An SU(N) antiferromagnet on a graph of six sites and six bonds

Each site has one of N colours A, B, …, and Pᵢⱼ swaps two sites. Enclose the lowest eigenvalue E₀ of
  (a) H = 2P₁₂ + 2P₂₃ + 4P₂₄ + 4P₂₅ + 3P₄₆ + 3P₅₆, with N = 4
  (b) H = P₁₂ + P₂₃ + P₂₄ + P₂₅ + P₄₆ + P₅₆, with N = 3
  (c) H = P₁₂ + P₂₃ + P₂₄ + P₂₅ + 2P₄₆ + 2P₅₆, with N = 3
  (d) H = 3P₁₂ + 3P₂₃ + P₂₄ + P₂₅ + P₄₆ + P₅₆, with N = 3

Bounds are rounded outwards (lower ones down, upper ones up). Percentages come from the rounded numbers as printed.

(a) Each swap is ±1, so E₀ ≥ −18. A group of sites is classified by Young diagrams of at most N rows, written by their row lengths. The sum of the swaps of a new site with the group equals the content of the new box, its column minus its row (Jucys and Murphy). Too few colours forbid the lowest contents. The swaps of two new sites with a group add up to their two contents minus their own swap, which must be 1 if their boxes share a row and −1 if they share a column. Split H into the left sides of
  2(P₂₄ + P₂₅ + P₄₆ + P₅₆) ≥ −8: adding 2 and 6 to {4, 5} gives at least −2 − 3 + 1 from (1, 1), −1 + 0 − 1 from (2)
  2(P₁₂ + P₂₃ + P₂₄ + P₂₅) ≥ −6: site 2's box has content at least 1 − N = −3
  P₄₆ + P₅₆ ≥ −2
The shared terms add up: 1 + 2 = 3 for P₄₆, P₅₆; 2 + 2 = 4 for P₂₄, P₂₅. So E₀ ≥ −16.

For an upper bound, take the antisymmetric states of colours AB on sites 1 and 3; ABCD on sites 2, 4, 5 and 6. A swap is −1 within a group, and between groups its mean is the chance that the two colours agree. So ⟨H⟩ = 2·(1/4) + 2·(1/4) + 4·(−1) + 4·(−1) + 3·(−1) + 3·(−1) = −13.

Hence −16 ≤ E₀ ≤ −13, a gap of 17% of the trial energy's depth below the spectrum's mean (at 9/2). Numerically (uncertified) E₀ ≈ −13.9132, so the lower bound has 70% of the slack.

(b) Each swap is ±1, so E₀ ≥ −6. Split H into the left sides of
  (1/2)(P₂₄ + P₂₅ + P₄₆ + P₅₆) ≥ −1: adding 2 and 6 to {4, 5} gives at least 1 − 2 − 1 from (1, 1), −1 + 0 − 1 from (2)
  (1/2)(P₁₂ + P₂₃ + P₂₄) ≥ −1: site 2's box has content at least −2
  (1/2)(P₁₂ + P₂₃ + P₂₅) ≥ −1: site 2's box has content at least −2
  (1/2)P₄₆ + (1/2)P₅₆ ≥ −1
Here 1/2 + 1/2 = 1 for P₄₆, P₅₆, P₂₄, P₂₅, P₁₂, P₂₃. So E₀ ≥ −4.

For an upper bound, take the antisymmetric states of colours ABC on sites 1, 2 and 3; ABC on sites 4, 5 and 6. So ⟨H⟩ = −1 − 1 + 1/3 + 1/3 − 1 − 1 = −10/3 ≤ −3.3333.

Hence −4 ≤ E₀ ≤ −3.3333, a gap of 13% of the trial energy's depth below the spectrum's mean (at 2). Numerically E₀ ≈ −3.5616, so the lower bound has 66% of the slack.

(c) Each swap is ±1, so E₀ ≥ −8. Split H into the left sides of
  (1/2)(P₂₄ + P₂₅ + P₄₆ + P₅₆) ≥ −1: adding 2 and 6 to {4, 5} gives at least 1 − 2 − 1 from (1, 1), −1 + 0 − 1 from (2)
  (1/2)(P₁₂ + P₂₃ + P₂₄) ≥ −1: site 2's box has content at least −2
  (1/2)(P₁₂ + P₂₃ + P₂₅) ≥ −1: site 2's box has content at least −2
  (3/2)P₄₆ + (3/2)P₅₆ ≥ −3
Here 3/2 + 1/2 = 2 for P₄₆, P₅₆; 1/2 + 1/2 = 1 for P₂₄, P₂₅, P₁₂, P₂₃. So E₀ ≥ −6.

For an upper bound, take the antisymmetric states of colours ABC on sites 1, 2 and 3; ABC on sites 4, 5 and 6. So ⟨H⟩ = −1 − 1 + 1/3 + 1/3 + 2·(−1) + 2·(−1) = −16/3 ≤ −5.3333.

Hence −6 ≤ E₀ ≤ −5.3333, a gap of 8.3% of the trial energy's depth below the spectrum's mean (at 8/3). Numerically E₀ ≈ −5.4641, so the lower bound has 80% of the slack.

(d) Each swap is ±1, so E₀ ≥ −10. Split H into the left sides of
  P₁₂ + P₂₃ + P₂₄ ≥ −2: site 2's box has content at least −2
  P₁₂ + P₂₃ + P₂₅ ≥ −2: site 2's box has content at least −2
  P₁₂ + P₂₃ + P₄₆ + P₅₆ ≥ −4
Here 1 + 1 + 1 = 3 for P₁₂, P₂₃. So E₀ ≥ −8.

For an upper bound, take the antisymmetric states of colours ABC on sites 1, 2 and 3; ABC on sites 4, 5 and 6. So ⟨H⟩ = 3·(−1) + 3·(−1) + 1/3 + 1/3 − 1 − 1 = −22/3 ≤ −7.3333.

Hence −8 ≤ E₀ ≤ −7.3333, a gap of 6.3% of the trial energy's depth below the spectrum's mean (at 10/3). Numerically E₀ ≈ −7.4244, so the lower bound has 86% of the slack.